Casimir inequalities for the spin-5/2 Heisenberg J₂–J₃ chain

Each site n ∈ ℤ has a spin Sₙ of length 5/2 (ħ = 1), and

H = Σₙ [Sₙ·Sₙ₊₂ + Sₙ·Sₙ₊₃].

Bound the ground-state energy per site, e, in exact rationals by adding angular momenta.

Bounds are rounded outwards (lower ones down, upper ones up), but a fraction's decimal after ≈ is rounded to the nearest. The gap and percentages come from the printed bounds, and the one after “at most” is rounded up.

Averaged over n, let x = ⟨Sₙ·Sₙ₊₂⟩ and y = ⟨Sₙ·Sₙ₊₃⟩, so that e = x + y. A block here is two groups of spins, with one coupling inside each and one between them. The pairs in a group of total length A add up to [A(A + 1) − Σs(s + 1)]/2, and groups of lengths A ≥ B have a scalar product in [−B(A + 1), AB]. A block's lowest level is a linear inequality on the means, and a linear program combines these.

Single bonds give x ≥ −35/4 and y ≥ −35/4, so e ≥ −35/4 − 35/4 = −35/2 = −17.5.

Blocks of three spins:
- S₄·(S₁ + S₂) ≥ −5/2×(5 + 1), so x + y ≥ −15 (the last optimum had −35/2).
Then e = (x + y) ≥ −15. An optimal point is x = −15/2, y = −15/2.

Blocks of four spins:
- S₄·(S₁ + S₂ + S₆) ≥ −5/2×(15/2 + 1), so 2x + y ≥ −85/4 (was −45/2).
- S₄·(S₁ + S₂ + S₇) ≥ −5/2×(15/2 + 1), so x + 2y ≥ −85/4 (was −45/2).
Then e = (1/3)(2x + y) + (1/3)(x + 2y) ≥ −85/12 − 85/12 = −85/6 ≈ −14.1667. An optimal point is x = −85/12, y = −85/12.

Blocks of five spins:
- S₄·(S₁ + S₂ + S₆ + S₇) ≥ −5/2×(10 + 1), so x + y ≥ −55/4 (was −85/6).
Then e = (x + y) ≥ −55/4 = −13.75. An optimal point is x = −15/2, y = −25/4. Such blocks of six gain nothing in x and y alone.

Bring in the uncoupled p = ⟨Sₙ·Sₙ₊₁⟩, which must cancel in the end:
- With S₃ + S₄ of length 0, 1, 2, 3, 4 or 5, 5 (S₁ + S₆)·(S₃ + S₄) + 6 S₃·S₄ is at least −105/2, −153/2, −189/2, −213/2, −225/2 or −225/2, so 5x + 5y + 3p ≥ −225/4.
- With S₁ + S₃ of length 0, 1, 2, 3, 4 or 5, −6 S₂·(S₁ + S₃) + 5 S₁·S₃ is at least −175/4, −215/4, −235/4, −235/4, −215/4 or −175/4, so 5x − 12p ≥ −235/4.
- S₄·(S₁ + S₇) ≥ −5/2×(5 + 1), so y ≥ −15/2.
Then e = (4/25)(5x + 5y + 3p) + (1/25)(5x − 12p) + (1/5)y ≥ −9 − 47/20 − 3/2 = −257/20 = −12.85. An optimal point is x = −107/20, y = −15/2, p = 8/3.

Bring in the uncoupled q = ⟨Sₙ·Sₙ₊₄⟩, r = ⟨Sₙ·Sₙ₊₅⟩ and t = ⟨Sₙ·Sₙ₊₆⟩, which must cancel in the end:
- Of the 11 choices of length for S₁ + S₂ + S₃ + S₆, −12 S₇·(S₁ + S₂ + S₃ + S₆) + 5 (S₁·S₂ + S₁·S₃ + S₁·S₆ + S₂·S₃ + S₂·S₆ + S₃·S₆) is least at 5 and 6, the first giving −150 − 25/2 = −325/2, so 5x + 5y − 2p − 7q − 7r − 12t ≥ −325/2.
- Of the 11 choices of length for S₁ + S₂ + S₆ + S₇, 18 S₄·(S₁ + S₂ + S₆ + S₇) + 5 (S₁·S₂ + S₁·S₆ + S₁·S₇ + S₂·S₆ + S₂·S₇ + S₆·S₇) is least at 8 and 9, the first giving −405 + 185/2 = −625/2, so 36x + 36y + 10p + 5q + 10r + 5t ≥ −625/2.
- Of the 64 choices of length for S₁ + S₃ + S₆ and S₂ + S₅ + S₇, −9 (S₁ + S₃ + S₆)·(S₂ + S₅ + S₇) + 7 (S₁·S₃ + S₁·S₆ + S₃·S₆) + 9 (S₂·S₅ + S₂·S₇ + S₅·S₇) is least at (½, ½), (15/2, 13/2) and (15/2, 15/2), the first giving −9/4 − 357/4 − 459/4 = −825/4, so 7x + 16y − 36p − 27q + 16r − 9t ≥ −825/4.
- With S₁ + S₃ + S₇ of length ½, 3/2, 5/2, 7/2, 9/2, 11/2, 13/2 or 15/2, −11 S₂·(S₁ + S₃ + S₇) + 5 (S₁·S₃ + S₁·S₇ + S₃·S₇) is at least −155/2, −195/2, −225/2, −245/2, −255/2, −255/2, −245/2 or −225/2, so 5x − 22p + 5q − 11r + 5t ≥ −255/2.
- With S₂ + S₅ of length 0, 1, 2, 3, 4 or 5, −4 S₁·(S₂ + S₅) + 5 S₂·S₅ is at least −175/4, −195/4, −195/4, −175/4, −135/4 or −75/4, so 5y − 4p − 4q ≥ −195/4.
- S₁·S₆ ≤ 5/2×5/2, so r ≤ 25/4.
Then e = (4320/406273)(5x + 5y − 2p − 7q − 7r − 12t) + (1449/58039)(36x + 36y + 10p + 5q + 10r + 5t) + (1150/406273)(7x + 16y − 36p − 27q + 16r − 9t) + (2295/406273)(5x − 22p + 5q − 11r + 5t) + (225/406273)(5y − 4p − 4q) − (64345/406273)r ≥ −702000/406273 − 905625/116078 − 474375/812546 − 585225/812546 − 43875/1625092 − 1608625/1625092 = −9629225/812546 ≈ −11.8507.

All two-group blocks of up to six among seven consecutive spins, with 6 unknowns, stay at −9629225/812546. The uncoupled p, q, r and t were picked with hindsight, by trying subsets of the means in this program's certificate.

From above, take products of blocks in which two groups at full length are coupled to their least total spin. The projection theorem gives the moments, and a bond between blocks has their product. Periods of 1, 2, 3, 4 and 6 sites were searched.
- Single spins, repeated every six sites: point S₁, S₂, S₆ up and S₃, S₄, S₅ down. Then x = (−4×25/4 + 2×25/4)/6 = −25/12 and y = −25/4, so e ≤ −25/3 ≈ −8.3333.
- Pairs: nothing lower was found.
- Up to four spins: nothing lower was found.

Numerically, weighted clusters of 5 spins certify e ≥ −12.662 (0.06 s), and a matrix-product state of bond dimension 32 certifies e ≤ −11.006 (3 s). The gap between the rational bounds −9629225/812546 and −25/3 is 3.517, about 32% of |e| ≈ 11.006. By the numerical bounds, the rational lower bound's own error is at most 25% of that gap.

The matrix-product state has x = −5.0987, y = −5.9079, p = 2.2211, q = 0.5873, r = 5.6203 and t = 3.3407 (uncertified). Its excess over −9629225/812546, which includes its own error, is the sum of each inequality's slack times its multiplier:

inequality | slack | multiplier | product
5x + 5y − 2p − 7q − 7r − 12t ≥ −325/2 | 19.4832 | 4320/406273 | 0.2072
36x + 36y + 10p + 5q + 10r + 5t ≥ −625/2 | 14.3164 | 1449/58039 | 0.3574
7x + 16y − 36p − 27q + 16r − 9t ≥ −825/4 | 40.0745 | 1150/406273 | 0.1134
5x − 22p + 5q − 11r + 5t ≥ −255/2 | 10.9590 | 2295/406273 | 0.0619
5y − 4p − 4q ≥ −195/4 | 7.9769 | 225/406273 | 0.0044
r ≤ 25/4 | 0.6297 | 64345/406273 | 0.0997

These products, from the rounded means, add up to 0.8440.

With coupling J on the y bonds, e = x + Jy. Keep to coupled pairs. Other blocks then matter too:
- S₃·(S₁ + S₅) ≥ −5/2×(5 + 1), so x ≥ −15/2.

J | optimal x, y | e ≥
0 to 1 | −15/2, −25/4 | −15/2 − (25/4)J
1 to 4 | −25/4, −15/2 | −25/4 − (15/2)J